Casimir bounds for Cr₄V as a fan of 3 triangles

Sites 1, 2, 3, 4 are Cr³⁺ (s = 3/2); site 5 is V⁴⁺ (s = 1/2). H = Σ J Sᵢ·Sⱼ over 7 bonds (model values, cm⁻¹):
J = 20 on 1–5, 2–5, 3–5, 4–5
J = 10 on 1–2, 2–3, 3–4
Bound E₀, the lowest of its 512 energies, by splitting H into solvable pieces.

Bounds are rounded outwards (lower ones down, upper ones up). Gaps, the slack and its shares come from the printed numbers.

If H is a sum of pieces, E₀ is at least the sum of their lowest eigenvalues. S(A) sums the spins on the sites A, so S(A)² = Σ s(s+1) + 2Σ Sᵢ·Sⱼ. Two such spins of sizes a and b, coupled to c (written a ⊗ b → c), have S(A)·S(B) = [c(c+1) − a(a+1) − b(b+1)]/2. Images are under (1 4)(2 3).

Minimizing each bond, E₀ ≥ −3×10×(3/2)×(3/2 + 1) − 4×20×(1/2)×(3/2 + 1) = −212.5. That would need S₂·S(1,3,5) = −2×3.75 − 1.25 = −8.75, below its minimum −6.75.

A star is a site with some of its neighbours. A linear program shares the couplings among stars:
  15 S₅·S(1,2,3,4) ≥ −15×(1/2)×(6 + 1) = −52.5
  5 S₂·S(1,3,5) ≥ −5×(3/2)×(7/2 + 1) = −33.75; likewise S₃·S(2,4,5)
  5 S₁·S(2,5) ≥ −5×(3/2)×(2 + 1) = −22.5; likewise S₄·S(3,5)
Pairs in several pieces get their full J: 2×5 = 10 on 1–2, 2–3; 15 + 5 = 20 on 1–5, 2–5 (and pairs equivalent by symmetry). So E₀ ≥ −52.5 − 2×33.75 − 2×22.5 = −165. No weights do better: ⟨Sᵢ·Sⱼ⟩ = −3.625 on 1–2, 3–4; −0.875 on 1–5, 2–5, 3–5, 4–5; −2.25 on 2–3 obeys all such inequalities at this energy. But it makes S(1,2,5)² = 8.25 + 2×(−3.625 − 2×0.875) = −2.5, below its minimum 0.75.

Adding triangles:
  5 S(1,2,5)² ≥ 5×(1/2)×(3/2) = 3.75; likewise S(3,4,5)²
  5 S(2,3,5)² ≥ 5×(1/2)×(3/2) = 3.75
  10 S₅·S(1,4) ≥ −10×(1/2)×(3 + 1) = −20
Pairs in several pieces get their full J: 2×10 = 20 on 1–5, 2–5 (and pairs equivalent by symmetry). Subtract the squares' s(s+1) terms, 30×3.75 + 15×0.75 = 123.75. So E₀ ≥ 2×3.75 + 3.75 − 20 − 123.75 = −132.5. Bicliques such as S(1,3)·S(2,5) gain nothing.

S(A)², S(B)² and S(A)·S(B) commute, so mixed pieces are solvable too, bonded or not:
  (74/5) S₅·S(1,2,3,4) + (37/20) S(1,2,3,4)² is least at 1/2 ⊗ 2 → 3/2: (74/5)×(−3/2) + (37/20)×6 = −111/10
  (21/10) S(1,3)·S(2,5) + (7/20) S(1,3)² + (21/10) S(2,5)² is least at 3 ⊗ 2 → 1: (21/10)×(−8) + (7/20)×12 + (21/10)×6 = 0 [2 images]
  (21/20) S₂·S(1,3,5) + (9/40) S(1,3,5)² is least at 3/2 ⊗ 7/2 → 2: (21/20)×(−27/4) + (9/40)×(63/4) = −567/160 [2 images]
  −(37/20) S₁·S(3,4) + (11/8) S(3,4)² is least at 3/2 ⊗ 1 → 5/2: −(37/20)×(3/2) + (11/8)×2 = −1/40 [2 images]
  (1/5) S(1,2,5)² ≥ (1/5)×(1/2)×(3/2) = 3/20; likewise S(3,4,5)²
  −3 S₂·S(4,5) + (9/8) S(4,5)² is least at 3/2 ⊗ 2 → 7/2: −3×3 + (9/8)×6 = −9/4 [2 images]
Pairs in several pieces get their full J: 37/10 + 11/4 + 21/10 + 21/20 + 2/5 = 10 on 1–2; 37/10 + 7/10 + 9/20 − 37/20 − 3 = 0 on 1–3; 37/10 − 2×37/20 = 0 on 1–4; 74/5 + 9/4 + 21/10 + 9/20 + 2/5 = 20 on 1–5; 37/10 + 2×21/10 + 2×21/20 = 10 on 2–3; 74/5 + 21/5 + 21/10 + 21/20 + 9/20 + 2/5 − 3 = 20 on 2–5 (and pairs equivalent by symmetry). Subtract the squares' s(s+1) terms, (73/10)×(3/4) + (449/20)×(15/4) = 7173/80. So E₀ ≥ −111/10 − 2×567/160 − 2×1/40 + 2×3/20 − 2×9/4 − 7173/80 = −1121/10.

Any state's mean energy bounds E₀ from above. A collinear state with 2, 4 down frustrates 1–5, 3–5 and gives −3×22.5 − 2×15 + 2×15 = −67.5. In a coupled state Sᵢ acts as gᵢS(A) (projection theorem), with g = 1 at first. Joining A to B adds the energy K times the product S(A)·S(B), where K = Σ J gᵢgⱼ over the bonds between them:
  Align S(1,3) to 3: g = 1/2.
  Align S(2,4) to 3: g = 1/2.
  S(1,3) with S(2,4), 3 ⊗ 3 → 1: product (2 − 12 − 12)/2 = −11, K = 3×10×(1/2)×(1/2) = 7.5, energy −82.5; g scales by 1/2 and 1/2.
  S(1,2,3,4) with S₅, 1 ⊗ 1/2 → 1/2: product (0.75 − 2 − 0.75)/2 = −1, K = 4×20×(1/4) = 20, energy −20.
So E₀ ≤ −82.5 − 20 = −102.5, with S = 1/2.

method | certified E₀ | relative gap to −107.04
7 bonds | ≥ −212.50 | 98.5%
+ 21 stars | ≥ −165.00 | 54%
+ 3 triangles | ≥ −132.50 | 24%
+ 2 bicliques | ≥ −132.50 | 24%
11 pieces as above | ≥ −112.10 | 4.7%
best mixed pieces found (<0.1 s) | ≥ −112.08 | 4.7%
SDP, ⟨O†O⟩ ≥ 0 for O linear in the spins (6 moments, <0.1 s) | ≥ −138.96 | 30%
SDP, O quadratic (31 moments, <0.1 s) | ≥ −107.93 | 0.83%
collinear | ≤ −67.50 | 37%
coupled | ≤ −102.50 | 4.2%
diagonalization (blocks ≤ 21, <0.1 s) | −107.05 to −107.04 | 0

Uncertified ⟨Sᵢ·Sⱼ⟩, averaged over images, in the ground state (coupled state in brackets): −3.01 (−2.75) on 1–2, −0.53 (−0.25) on 1–5, −2.68 (−2.75) on 2–3, 0.03 (−0.25) on 2–5. The last split's slack, −107.04 + 112.1 = 5.06, divides among its pieces by how far their means in that state (from unrounded correlations) exceed their minima:
piece | mean | minimum | share with images
−1.85 S₁·S(3,4) + 1.375 S(3,4)² | 1.45 | −0.025 | 58%
2.1 S(1,3)·S(2,5) + 0.35 S(1,3)² + 2.1 S(2,5)² | 0.50 | 0 | 20%
−3 S₂·S(4,5) + 1.125 S(4,5)² | −1.87 | −2.25 | 15%
0.2 S(1,2,5)² | 0.245 | 0.15 | 4%
1.05 S₂·S(1,3,5) + 0.225 S(1,3,5)² | −3.468 | −567/160 | 3%
14.8 S₅·S(1,2,3,4) + 1.85 S(1,2,3,4)² | −11.1 | −11.1 | 0%

Diagonalization finds S = 1/2 for the ground state. It puts other total spins, led by 3/2, above −105.56, so at least 1.48 cm⁻¹ higher.